A sum of squares for the XY model in a field on an infinite chain of period two

Each site has a spin ½ with Pauli matrices X, Y, Z, and a string is a product of these. H is the sum of h over all shifts of the site numbers by multiples of 2. Enclose the ground-state energy per cell, e₀, for
  (a) h = X₁X₂ + 2X₂X₃ + 2Y₁Y₂ + 2Y₂Y₃ − 2Z₁ − 2Z₂
  (b) h = −X₁X₂ − X₂X₃ − Y₁Y₂ − Y₂Y₃ − Z₁ − Z₂
  (c) h = −2X₁X₂ − 2X₂X₃ − 2Y₁Y₂ − Y₂Y₃ − Z₁ − 4Z₂

Bounds are rounded outwards (lower ones down, upper ones up). Unless stated otherwise, percentages come from the rounded numbers as printed.

(a) Giving each term its own lowest eigenvalue, e₀ ≥ −11. The aim is to write the energy as a constant plus squares A†A, whose means cannot be negative. H is unchanged by shifts. Average the ground state over them, and write ≃ between operators that then have equal means. In A†A, two strings with real coefficients leave a cross term only if they commute, and a relative factor i reverses that. Take
  A₁ = 4 + 3X₂X₃ + 2Y₁Y₂ − 5Z₂ − 2iX₁Y₂ + 4iX₂Y₃
    A₁†A₁ = 74 + 24X₂X₃ + 16Y₁Y₂ − 40Z₂ + 12X₁Z₂X₃ − 24Z₃ − 8Z₁ + 16Y₁Z₂Y₃ + 20X₁X₂ + 40Y₂Y₃ ≃ 74 + 24X₂X₃ + 16Y₁Y₂ − 40Z₂ + 12X₁Z₂X₃ − 32Z₁ + 16Y₁Z₂Y₃ + 20X₁X₂ + 40Y₂Y₃
  A₂ = 2 − 9Z₃ − 4iX₂Y₃ + 6iX₃Y₄ + 3iX₁Z₂Y₃ − 4iX₃Z₄Y₅
    A₂†A₂ = 162 − 36Z₃ + 72X₂X₃ + 108Y₃Y₄ − 54X₁Z₂X₃ − 72Y₃Z₄Y₅ ≃ 162 − 36Z₁ + 72X₂X₃ + 108Y₁Y₂ − 54X₁Z₂X₃ − 72Y₁Z₂Y₃
Let W = 9A₁†A₁ + 2A₂†A₂, and compare it with the energy term by term:
operator | coefficient in W | in 180h
X₁X₂ | 9·20 = 180 | 180
X₂X₃ | 9·24 + 2·72 = 360 | 360
Y₁Y₂ | 9·16 + 2·108 = 360 | 360
Y₂Y₃ | 9·40 = 360 | 360
Z₁ | 9·(−32) + 2·(−36) = −360 | −360
Z₂ | 9·(−40) = −360 | −360
X₁Z₂X₃ | 9·12 + 2·(−54) = 0 | 0
Y₁Z₂Y₃ | 9·16 + 2·(−72) = 0 | 0
1 | 9·74 + 2·162 = 990 | 0
So 180h ≃ W − 990. As ⟨W⟩ ≥ 0, e₀ ≥ −11/2 = −5.5.

For an upper bound, take the state (unnormalized, with Z = 1 on ↑), repeated every two sites:
  4|↑↑⟩ − 3i|↑↓⟩ + 3i|↓↑⟩ + |↓↓⟩ on sites 2 and 3, with ⟨X₂⟩ = ⟨X₃⟩ = 0, ⟨Y₂⟩ = 6/7, ⟨Z₂⟩ = ⟨Z₃⟩ = 3/7, ⟨Y₃⟩ = −6/7, ⟨X₂X₃⟩ = −2/7, ⟨Y₂Y₃⟩ = −26/35
A term's mean is the product of its parts' means in the blocks. This gives ⟨h⟩ = 2·(−2/7) + 2·(−6/7)·(6/7) + 2·(−26/35) − 2·(3/7) − 2·(3/7) = −1284/245 ≤ −5.2408.

Hence −5.5 ≤ e₀ ≤ −5.2408, a gap of 4.9% of the trial energy's depth below the spectrum's mean (at 0). A ring of 12 sites gives −5.367 (uncertified). Of the unrounded lower bound's slack in that ring, in shares rounded to add up, the squares in turn hold 30%, 70%.

(b) Term by term, e₀ ≥ −6. Average as before. Take
  A₁ = 1 − 3Z₃ + 2iX₂Y₃ − 2iX₃Y₄ + iX₁Z₂Y₃ − iX₃Z₄Y₅
    A₁†A₁ = 20 − 6Z₃ − 12X₂X₃ − 12Y₃Y₄ − 6X₁Z₂X₃ − 6Y₃Z₄Y₅ ≃ 20 − 6Z₁ − 12X₂X₃ − 12Y₁Y₂ − 6X₁Z₂X₃ − 6Y₁Z₂Y₃
  A₂ = 3 − 2X₁X₂ − 2Y₂Y₃ − 2Z₂ − iY₁X₂ + iY₂X₃
    A₂†A₂ = 23 − 12X₁X₂ − 12Y₂Y₃ − 12Z₂ − 4Z₁ + 4X₁Z₂X₃ + 4Y₁Z₂Y₃ − 4Z₃ − 4Y₁Y₂ − 4X₂X₃ ≃ 23 − 12X₁X₂ − 12Y₂Y₃ − 12Z₂ − 8Z₁ + 4X₁Z₂X₃ + 4Y₁Z₂Y₃ − 4Y₁Y₂ − 4X₂X₃
Let W = 2A₁†A₁ + 3A₂†A₂:
operator | in W | in 36h
X₁X₂ | 3·(−12) = −36 | −36
X₂X₃ | 2·(−12) + 3·(−4) = −36 | −36
Y₁Y₂ | 2·(−12) + 3·(−4) = −36 | −36
Y₂Y₃ | 3·(−12) = −36 | −36
Z₁ | 2·(−6) + 3·(−8) = −36 | −36
Z₂ | 3·(−12) = −36 | −36
X₁Z₂X₃ | 2·(−6) + 3·4 = 0 | 0
Y₁Z₂Y₃ | 2·(−6) + 3·4 = 0 | 0
1 | 2·20 + 3·23 = 109 | 0
So 36h ≃ W − 109. Thus e₀ ≥ −109/36 ≥ −3.0278.

For an upper bound, take the state, repeated every two sites:
  4|↑↑⟩ + 3|↑↓⟩ + 3|↓↑⟩ + |↓↓⟩ on sites 2 and 3, with ⟨X₂⟩ = ⟨X₃⟩ = 6/7, ⟨Y₂⟩ = ⟨Y₃⟩ = 0, ⟨Z₂⟩ = ⟨Z₃⟩ = 3/7, ⟨X₂X₃⟩ = 26/35, ⟨Y₂Y₃⟩ = 2/7
This gives ⟨h⟩ = −(6/7)·(6/7) − 26/35 − 2/7 − 3/7 − 3/7 = −642/245 ≤ −2.6204.

Hence −3.0278 ≤ e₀ ≤ −2.6204, a gap of 16% of the trial energy's depth below the spectrum's mean (at 0). A ring of 12 sites gives −2.897. The squares hold 49%, 51%.

(c) Term by term, e₀ ≥ −12. Average as before. Take
  A₁ = 4Z₃ − 2iX₂Y₃ + 2iX₃Y₄ − 2iX₁Z₂Y₃ + iX₃Z₄Y₅
    A₁†A₁ = 29 − 16X₂X₃ − 16Y₃Y₄ − 16X₁Z₂X₃ − 8Y₃Z₄Y₅ ≃ 29 − 16X₂X₃ − 16Y₁Y₂ − 16X₁Z₂X₃ − 8Y₁Z₂Y₃
  A₂ = 9 − 4X₁X₂ − 2Y₂Y₃ − 8Z₂ − 3iY₁X₂ + 3iY₂X₃
    A₂†A₂ = 183 − 72X₁X₂ − 36Y₂Y₃ − 144Z₂ − 24Z₁ + 24X₁Z₂X₃ + 12Y₁Z₂Y₃ − 12Z₃ − 48Y₁Y₂ − 48X₂X₃ ≃ 183 − 72X₁X₂ − 36Y₂Y₃ − 144Z₂ − 36Z₁ + 24X₁Z₂X₃ + 12Y₁Z₂Y₃ − 48Y₁Y₂ − 48X₂X₃
Let W = 3A₁†A₁ + 2A₂†A₂:
operator | in W | in 72h
X₁X₂ | 2·(−72) = −144 | −144
X₂X₃ | 3·(−16) + 2·(−48) = −144 | −144
Y₁Y₂ | 3·(−16) + 2·(−48) = −144 | −144
Y₂Y₃ | 2·(−36) = −72 | −72
Z₁ | 2·(−36) = −72 | −72
Z₂ | 2·(−144) = −288 | −288
X₁Z₂X₃ | 3·(−16) + 2·24 = 0 | 0
Y₁Z₂Y₃ | 3·(−8) + 2·12 = 0 | 0
1 | 3·29 + 2·183 = 453 | 0
So 72h ≃ W − 453. Thus e₀ ≥ −151/24 ≥ −6.2917.

For an upper bound, take the state, repeated every two sites:
  5|↑↑⟩ + 3|↑↓⟩ + 5|↓↑⟩ + |↓↓⟩ on sites 1 and 2, with ⟨X₁⟩ = 14/15, ⟨Y₁⟩ = ⟨Y₂⟩ = 0, ⟨Z₁⟩ = 2/15, ⟨X₂⟩ = ⟨Z₂⟩ = ⟨X₁X₂⟩ = 2/3, ⟨Y₁Y₂⟩ = 1/3
This gives ⟨h⟩ = −2·(2/3) − 2·(2/3)·(14/15) − 2·(1/3) − 2/15 − 4·(2/3) = −272/45 ≤ −6.0444.

Hence −6.2917 ≤ e₀ ≤ −6.0444, a gap of 4.1% of the trial energy's depth below the spectrum's mean (at 0). A ring of 12 sites gives −6.170. The squares hold 77%, 23%.